Ground state of a quantum tree with six Dirichlet ends

The wires are AB, BC, BD, DE, DF, EG, EH, FI, IJ, IK, AO, AO, BO, FO, JO, JO of length 1. On each, the Hamiltonian is −d²/dx². At an end marked O, ψ = 0. At the vertices A to K, ψ is continuous and its outgoing slopes add up to zero. Bound the lowest level λ₁.

Bounds are rounded outwards (lower ones down, upper ones up), and the tabulated energies are rounded up. Gaps come from the printed bounds.

The total length is 16, and cutting BC, DE, EG, EH or IK would isolate a part from O, so rearrangement onto an interval with one free end gives λ₁ ≥ π²/1024 ≥ 0.00963.

The torsion function w solves −w″ = 1. Its vertex values, named after the vertices, obey Σ(own − neighbour's)/ℓ = Σℓ/2, summed over a vertex's wires, of lengths ℓ:

6A − 2B = 3
−A + 4B − C − D = 2
−2B + 2C = 1
−2B + 6D − 2E − 2F = 3
−2D + 6E − 2G − 2H = 3
−2D + 6F − 2I = 3
−2E + 2G = 1
−2E + 2H = 1
−2F + 6I − 2J − 2K = 3
−2I + 6J = 3
−2I + 2K = 1

So (A, B, C, D, E, F, G, H, I, J, K) = (89, 180, 209, 306, 451, 200, 480, 480, 207, 98, 236)/58.

wire | ℓ | w, with x from the first end | maximum | ∫w | ∫w²
AB | 1 | 89/58 + 60x/29 − x²/2 | 90/29 at B | 2.402 | 5.978
BC | 1 | 90/29 + x − x²/2 | 3.603 at C | 3.437 | 11.834
BD | 1 | 90/29 + 155x/58 − x²/2 | 153/29 at D | 4.273 | 18.653
DE | 1 | 153/29 + 3x − x²/2 | 7.776 at E | 6.609 | 44.204
DF | 1 | 153/29 − 77x/58 − x²/2 | 153/29 at D | 4.445 | 20.041
EG | 1 | 451/58 + x − x²/2 | 240/29 at G | 8.109 | 65.781
EH | 1 | 451/58 + x − x²/2 | 240/29 at H | 8.109 | 65.781
FI | 1 | 100/29 + 18x/29 − x²/2 | 3.641 at x = 18/29 | 3.592 | 12.905
IJ | 1 | 207/58 − 40x/29 − x²/2 | 3.569 at I | 2.713 | 7.654
IK | 1 | 207/58 + x − x²/2 | 118/29 at K | 3.902 | 15.250
AO | 1 | 89/58 − 30x/29 − x²/2 | 1.534 at A | 0.851 | 0.921
AO | 1 | 89/58 − 30x/29 − x²/2 | 1.534 at A | 0.851 | 0.921
BO | 1 | 90/29 − 151x/58 − x²/2 | 90/29 at B | 1.635 | 3.477
FO | 1 | 100/29 − 171x/58 − x²/2 | 100/29 at F | 1.807 | 4.259
JO | 1 | 49/29 − 69x/58 − x²/2 | 49/29 at J | 0.928 | 1.101
JO | 1 | 49/29 − 69x/58 − x²/2 | 49/29 at J | 0.928 | 1.101

For a positive function, the least value of −w″/w is a lower bound (Barta), so λ₁ ≥ 1/max w ≥ 0.1208. As a trial state, w gives λ₁ ≤ ∫w/∫w² ≈ 54.59/279.9, at most 0.1951.

Grounding one more vertex (ψ = 0 there) gives a lowest level of at most λ₂. The new torsion function peaks at 118/15 for A, 120/19 for B, 7.526 for C, 3 for D, 3.189 for E, 80/13 for F, 142/41 for G, 142/41 for H, 228/31 for I, 8 for J and 7.809 for K. With D grounded it has A = 7/8, B = 9/8, C = 13/8, E = 5/2, F = 5/4, G = 3, H = 3, I = 9/4, J = 5/4, K = 11/4 and peaks at G and at H, so Barta gives λ₂ ≥ 0.333.

With more digits, the energy of w is 54.592/279.86 ≈ 0.19507, and its variance is 16/279.86 − 0.19507² ≈ 0.01912. Temple's bound is 0.19507 − 0.01912/(0.333 − 0.19507), so λ₁ ≥ 0.0564, no better than Barta's 0.1208. Each further step solves −v″ = w and replaces w by v. The table gives its energy and variance, and Temple's bound both with λ₂ ≥ 0.333 and with λ₂ ≥ 0.512, which an exact count of levels proves.

step | upper | variance | lower, with 0.333 | with 0.512 | smaller gap/upper | time so far
1 | 0.1951 | 0.01912 | 0.0564 | 0.1347 | 31% | <1 ms
2 | 0.17405 | 0.000795 | 0.1690 | 0.1716 | 1.4% | 2 ms
3 | 0.17221 | 7.6×10⁻⁵ | 0.17173 | 0.17198 | 0.13% | 4 ms
4 | 0.1720174 | 8.1×10⁻⁶ | 0.171967 | 0.171993 | 0.014% | 6 ms